Temple's bound with a proved gap for a nine-site piece of the triangular lattice in the Hubbard model

The sites, with one orbital each, lie on a triangular grid:

   1   2   3
 4   5       6
   7   8   9

The 13 nearest-neighbour bonds are 1–2–3, 4–5, 7–8–9, 1–4, 1–5, 2–5, 3–6, 4–7, 5–7, 5–8 and 6–9. The Hamiltonian is H = −t Σ hᵢⱼ + U Σ nᵢ↑nᵢ↓, where hᵢⱼ = Σσ (c†ᵢσ cⱼσ + h.c.) hops along a bond. Here t = −1 and U = 1, so energies are in units of |t|.

With six electrons and total spin 0, this finite lattice model has 2,520 multiplets, with energies E₀ ≤ E₁ ≤ …. We bound E₀ from both sides, using only products of the Hamiltonian with vectors.

Bounds are rounded outwards: lower ones (including Temple's ρ) down, and upper ones (the mean energies) up. Differences and percentages come from the printed numbers.

Temple's inequality says that a state with mean energy m and variance σ² gives E₀ ≥ m − σ²/(ρ − m), provided that m < ρ ≤ E₁. It follows from ⟨(H − E₀)(H − ρ)⟩ ≥ 0. A Ritz value for E₁ is an upper bound, so it can't serve as ρ. But the repulsion is positive, so no level Eⱼ falls as U grows, and at U = 0 all are known. The one-electron levels are −2.1529, −1.5548, −1.4142, −1.2586, 0, 0.0912, 1.4142, 1.5797 and 3.2954. Listing their occupations from the lowest up, the free singlets begin:

level | occupations | energy
E₀ | 222 | −10.2438
E₁ | 2211 | −10.0882
E₂ | 2121 | −9.9476
E₃ | 2202 | −9.9326
E₄ | 2112 | −9.7920
E₅ | 2022 | −9.6514
E₆ | 1221 | −9.3495
E₇ | 1212 | −9.1939
E₈ | 1122 | −9.0533
E₉ | 22101 | −8.8296

The free E₁ gives ρ = −10.089, but at U = 1 the best trial state has m = −9.2922688, which is above it. So start from E₉ ≥ −8.830 and raise U in steps, with the start and the steps planned from the numerical low spectrum up to the final U. Eⱼ ≥ x means that at most j levels lie below x, so finding i of them in a window under x leaves at most j − i below the window, there and at all larger U. Residuals verify each value to 10⁻⁴ (0.1 s in all, without the planning).

U | known | eigenvalues found below that | conclusion
0.2 | E₉ ≥ −8.830 | −8.8498, −8.9579 | E₇ ≥ −8.958
0.3 | E₇ ≥ −8.958 | −9.0138 | E₆ ≥ −9.014
0.6 | E₆ ≥ −9.014 | −9.0272 | E₅ ≥ −9.028
0.75 | E₅ ≥ −9.028 | −9.0487 | E₄ ≥ −9.049
0.85 | E₄ ≥ −9.049 | −9.0564, −9.1377 | E₂ ≥ −9.138
1 | E₂ ≥ −9.138 | −9.2115 | E₁ ≥ −9.212

So ρ = −9.212 is valid at U = 1, whereas such a chain from E₇ or E₈ is estimated to end near −9.37 or −9.29. The trial states are Lanczos vectors grown from the free ground singlet, which has Σ⟨nᵢ↑nᵢ↓⟩ = 2×0.1988 + 2×0.1799 + 2×0.0629 + 0.0689 + 0.1438 + 0.0136 = 1.1095, and so m ≈ −10.2438 + 1×1.1095. The tridiagonal matrix begins with −9.13, −3.62, −2.96, −1.16, 1.28 on its diagonal and 0.75, 2.69, 3.76, 4.54 beside it. Lehmann's bound is Temple's for the vector of the same Krylov space that makes it highest. Widths are shares of the 0.158 that m gains in all.

Lanczos steps | m ≥ E₀ | σ² | ρ − m | Temple | width | Lehmann | width
0 | −9.134 | 0.560 | −0.078 | no bound | – | no bound | –
1 | −9.2339 | 0.126 | 0.0219 | −15.0 | 3649% | −14.4 | 3270%
2 | −9.2587 | 0.0691 | 0.0467 | −10.74 | 938% | −10.23 | 615%
3 | −9.2716 | 0.0493 | 0.0596 | −10.10 | 524% | −9.68 | 258%
4 | −9.2789 | 0.0266 | 0.0669 | −9.68 | 254% | −9.47 | 121%
6 | −9.2858 | 0.0148 | 0.0738 | −9.49 | 129% | −9.355 | 44%
8 | −9.289 | 0.00658 | 0.077 | −9.375 | 54% | −9.318 | 18%
10 | −9.2908 | 0.00247 | 0.0788 | −9.323 | 20% | −9.303 | 7.7%
12 | −9.2914 | 0.00137 | 0.0794 | −9.309 | 11% | −9.2963 | 3.1%
15 | −9.29206 | 0.000575 | 0.08006 | −9.2993 | 4.6% | −9.2939 | 1.2%
20 | −9.29226 | 0.000029 | 0.08026 | −9.29263 | 0.23% | −9.29242 | 0.10%
25 | −9.2922688 | 0.00000052 | 0.0802688 | −9.292276 | 0.0046% | −9.292273 | 0.0027%

Taking E₀ ≈ −9.2922688, after six steps the upper bound is off by 0.0065 and Temple's by 0.20. The inequality allows the admixed states to sit at ρ, 0.0803 above E₀, while their typical excitation energy σ²/(m − E₀) is 0.0148/0.0065 ≈ 2.3. Temple's last bound is −9.292276, and Lehmann's best gives −9.292273 ≤ E₀ ≤ −9.2922688. This singlet is nondegenerate, with the next at least 0.0802688 higher.